Two strictly correlated electrons in a Gaussian dot

In the continuous plane, two electrons have a density ρ ∝ exp(−r²). Pairs at distance d repel with w = exp(−d/5)/d. V is the least mean repulsion of any plan, a joint distribution of the two positions with density ρ.

Bounds on the repulsion are rounded outwards (lower ones down, upper ones up). Gaps come from the printed numbers.

The distance is at most r₁ + r₂, with equality on opposite sides of the centre. Its mean is therefore at most ∫rρ ≈ 1.772, and as w is falling and convex, V ≥ w(∫rρ) ≥ 0.395. Convexity also makes it best to match small radii with large ones, since swapping partners brings two distances closer together whenever one pair has both larger radii. With N(r) the mean number within r, the optimal plan has N(r₁) = t and N(r₂) = 2 − t, for t uniform in (0, 1). The two radii meet at r = 0.833.

To bound its energy, cut t into K equal slices. Since w is convex, a pair's mean repulsion in a slice is at least w at its mean distance (Jensen), and at most the chord of w there, drawn across all distances that the positions' ranges allow (w at the least, if they are unbounded). For K = 5, with the chords from unrounded radii:
t | inner radius | outer radius | mean distance | repulsion ≥ | ≤
0 to 0.2 | 0 to 0.325 | 1.52 to ∞ | 0.214 + 1.80 | 0.331 | 0.487
0.2 to 0.4 | 0.325 to 0.472 | 1.27 to 1.52 | 0.402 + 1.38 | 0.392 | 0.400
0.4 to 0.6 | 0.472 to 0.597 | 1.10 to 1.27 | 0.536 + 1.18 | 0.413 | 0.419
0.6 to 0.8 | 0.597 to 0.715 | 0.957 to 1.10 | 0.6562 + 1.025 | 0.424 | 0.429
0.8 to 1 | 0.715 to 0.833 | 0.833 to 0.957 | 0.773 + 0.894 | 0.429 | 0.433

Averaging over the slices, with the last upper bound standing for V in gap/V:
K | V ≥ | V ≤ | gap/V | time
1 | 0.395 | 1.017 | 156% | <0.01 s
2 | 0.397 | 0.560 | 41% | <0.01 s
5 | 0.3978 | 0.4336 | 9.0% | <0.01 s
20 | 0.3990 | 0.4032 | 1.1% | 0.01 s
100 | 0.39916 | 0.39959 | 0.11% | 0.07 s
500 | 0.399184 | 0.399236 | 0.013% | 0.3 s

The dual certificate is the Kantorovich potential u, with u′(r) = w′(r + f), where f is the partner's radius, and u(∞) = 0. Then u(r₁) + u(r₂) − w(d) is greatest on the plan, where it equals 0.894, so V = ∫ρu − 0.894. Uncertified values:
r | N(r) | f | w(r + f) | u(r) | u(f)
0.071 | 0.010 | 2.30 | 0.262 | 0.885 | 0.271
0.16 | 0.051 | 1.918 | 0.318 | 0.868 | 0.344
0.28 | 0.151 | 1.61 | 0.363 | 0.839 | 0.418
0.4 | 0.296 | 1.383 | 0.393 | 0.805 | 0.482
0.5 | 0.442 | 1.228 | 0.410 | 0.774 | 0.530
0.6 | 0.605 | 1.094 | 0.421 | 0.742 | 0.573
0.69 | 0.758 | 0.985 | 0.427 | 0.711 | 0.610
0.77 | 0.895 | 0.897 | 0.430 | 0.684 | 0.640
0.86 | 1.045 | 0.805 | 0.430 | 0.653 | 0.672
1 | 1.264 | 0.677 | 0.426 | 0.605 | 0.716
1.3 | 1.631 | 0.452 | 0.402 | 0.507 | 0.789
1.6 | 1.845 | 0.284 | 0.364 | 0.420 | 0.838